Onsager's lower bound for Gd³⁰⁺

Gd³⁰⁺ (selenium-like gadolinium) has 34 electrons and a fixed nucleus, with H = Σᵢ(−½∇ᵢ² − 64/rᵢ) + W (continuum, nonrelativistic, atomic units), where W sums 1/rᵢⱼ over 561 pairs. Bound its lowest energy E by replacing W with a one-electron potential.

Bounds are rounded outwards (lower ones down, upper ones up). Gaps and percentages come from the printed numbers.

The Hartree–Fock determinant [Ar] 3d¹⁰ 4s² 4p⁴ ³P gives E ≤ −10355. Its repulsion, 2395, is a spherical Hartree energy of 2592 less X = 197 for exchange and self-interaction. Dropping W leaves hydrogenic shells with 2, 8, 18 and 6 electrons, so E ≥ −64²(2/2 + 8/8 + 18/18 + 6/32) = −13056.

Smear each electron into a unit cloud ∝ exp(−|x − xᵢ|²/s²). By Newton's theorem two clouds repel by at most 1/rᵢⱼ, and the 34 clouds minus any screening charge σ have positive Coulomb energy, a square that we drop. If σ is a sum of Gaussians with charges q and radii a,

W ≥ Σᵢu(rᵢ) − D,  u(r) = Σq erf(r/√(a² + s²))/r − 1/(√(2π)s),  D = ΣΣqq′/√(π(a² + a′²)).

The electrons are now independent, so E is at least the sum of the 34 lowest levels of −½∇² − 64/r + u, less D. One Gaussian, with q = 30.4, a = 0.16 and s = 0.052, makes u = 30.4 erf(r/√0.028304)/r − 1/(0.052√(2π)) and D = 30.4²/(0.16√(2π)) ≤ 2304.30. Sturm counts bound the levels from below, per electron: 1s² −1853.51, 2s² −337.43, 2p⁶ −331.74, 3s² −107.41, 3p⁶ −101.88, 3d¹⁰ −88.88, 4s² −56.33, 4p⁴ −54.05, so E ≥ −8416.08 − 2304.30 ≥ −10721.

Mean radii run from 0.024 to 0.52, so let each electron take, at each r, the allowed s that makes u largest. Each row refits the parameters (the first four rows start from the later ones), and its gap is measured from −10355.

Gaussians in σ | total charge | allowed widths | E ≥ | gap | gap/X | seconds
1 | 30.4 | 0.052 | −10721 | 366 | 1.86 | 0.6
4 | 34.1 | 0.047 | −10662 | 307 | 1.56 | 0.5
4 | 34.1 | 0.029, 0.079 | −10583 | 228 | 1.16 | 0.6
4 | 34.02 | 0.026, 0.056, 0.12 | −10565 | 210 | 1.07 | 0.8
1 | 28.6 | all | −10648 | 293 | 1.49 | 0.4
2 | 32.2 | all | −10550 | 195 | 0.990 | 0.5
3 | 33.5 | all | −10542 | 187 | 0.949 | 1
4 | 33.9 | all | −10540 | 185 | 0.939 | 2

Of the first row's gap, more Gaussians alone remove 16%, free widths alone 20%, and both 49%.

With the single width 0.047, (q, a) = (1.1, 0.049), (5.9, 0.071), (18.1, 0.18), (9, 0.41) gives D ≤ 2419.98 and, per electron, the lower bounds 1s² −1829.77, 2s² −330.08, 2p⁶ −320.97, 3s² −105.54, 3p⁶ −100.10, 3d¹⁰ −88.11, 4s² −52.12, 4p⁴ −49.80, so E ≥ −8241.74 − 2419.98 ≥ −10662.

The last row's (q, a) = (1.7, 0.023), (5.9, 0.066), (17, 0.18), (9.3, 0.42) gives D ≤ 2493.63 (the unrounded sum of self-energies near 50.1, 210, 641, 82.2 and cross terms near 162, 180, 42.4, 590, 146, 390). At a few radii, with one term for each Gaussian and the smeared electron's self-energy last, adding the terms as rounded:

r | best s | u(r) | screened charge 64 − ru
0.01 | 0.016 | 66 + 97 + 106 + 25 − 25 = 269 | 61.3
0.02 | 0.018 | 57 + 95 + 106 + 25 − 22 = 261 | 58.8
0.05 | 0.027 | 32.4 + 80.1 + 102.8 + 24.8 − 14.8 = 225.3 | 52.7
0.1 | 0.042 | 16.9 + 54.8 + 94.5 + 24.4 − 9.5 = 181.1 | 45.9
0.2 | 0.071 | 8.5 + 29.4 + 72.8 + 22.9 − 5.6 = 128.0 | 38.4
0.5 | 0.19 | 3.40 + 11.79 + 33.77 + 16.27 − 2.10 = 63.13 | 32.4
1 | 0.42 | 1.70 + 5.89 + 16.97 + 9.14 − 0.95 = 32.75 | 31.3

Its lowest levels, beside those of the bare nucleus:

subshell | electrons | −64²/2n² | level ≥ | running sum
1s | 2 | −2048 | −1793.10 | −3586.20
2s | 2 | −512 | −324.44 | −4235.08
2p | 6 | −512 | −312.22 | −6108.40
3s | 2 | −228 | −103.24 | −6314.88
3p | 6 | −228 | −97.67 | −6900.90
3d | 10 | −228 | −87.15 | −7772.40
4s | 2 | −128 | −47.16 | −7866.72
4p | 4 | −128 | −44.78 | −8045.84

So E ≥ −8045.84 − 2493.63 ≥ −10540, and the gap of 185 is 1.8% of the upper bound's size and 7.7% of the repulsion. Deleting each Gaussian in turn, without refitting, costs 49, 245, 706 and 85.

Evaluating each step in the determinant splits the gap (uncertified):

source | first row | last row
smearing | 172.7 | 81.5
square: clouds about their spherical mean | 132.4 | 100.9
square: that mean minus σ | 51.7 | 0.2
the rest: orbital relaxation, mesh and rounding | 9.2 | 2.4

The hole energy, u minus the potential of σ, stands in for exchange. Per electron:

orbital | ⟨r⟩ | s there | exchange | hole energy | ratio
1s | 0.024 | 0.019 | −22.3 | −33.8 | 1.5
2s | 0.10 | 0.042 | −8.92 | −15.6 | 1.7
2p | 0.085 | 0.038 | −8.83 | −17.3 | 2.0
3s | 0.26 | 0.090 | −4.29 | −7.71 | 1.8
3p | 0.25 | 0.086 | −4.13 | −8.11 | 2.0
3d | 0.22 | 0.077 | −3.89 | −8.53 | 2.2
4s | 0.52 | 0.20 | −1.66 | −3.66 | 2.2
4p | 0.52 | 0.20 | −1.57 | −3.72 | 2.4

Summed over the determinant's electrons, hole energies overshoot exchange by 23, 64, 77 and 13 in shells n = 1, 2, 3 and 4. The gap is 4.3 times the 4p orbital's binding energy, 43.4, far too coarse for ionization energies.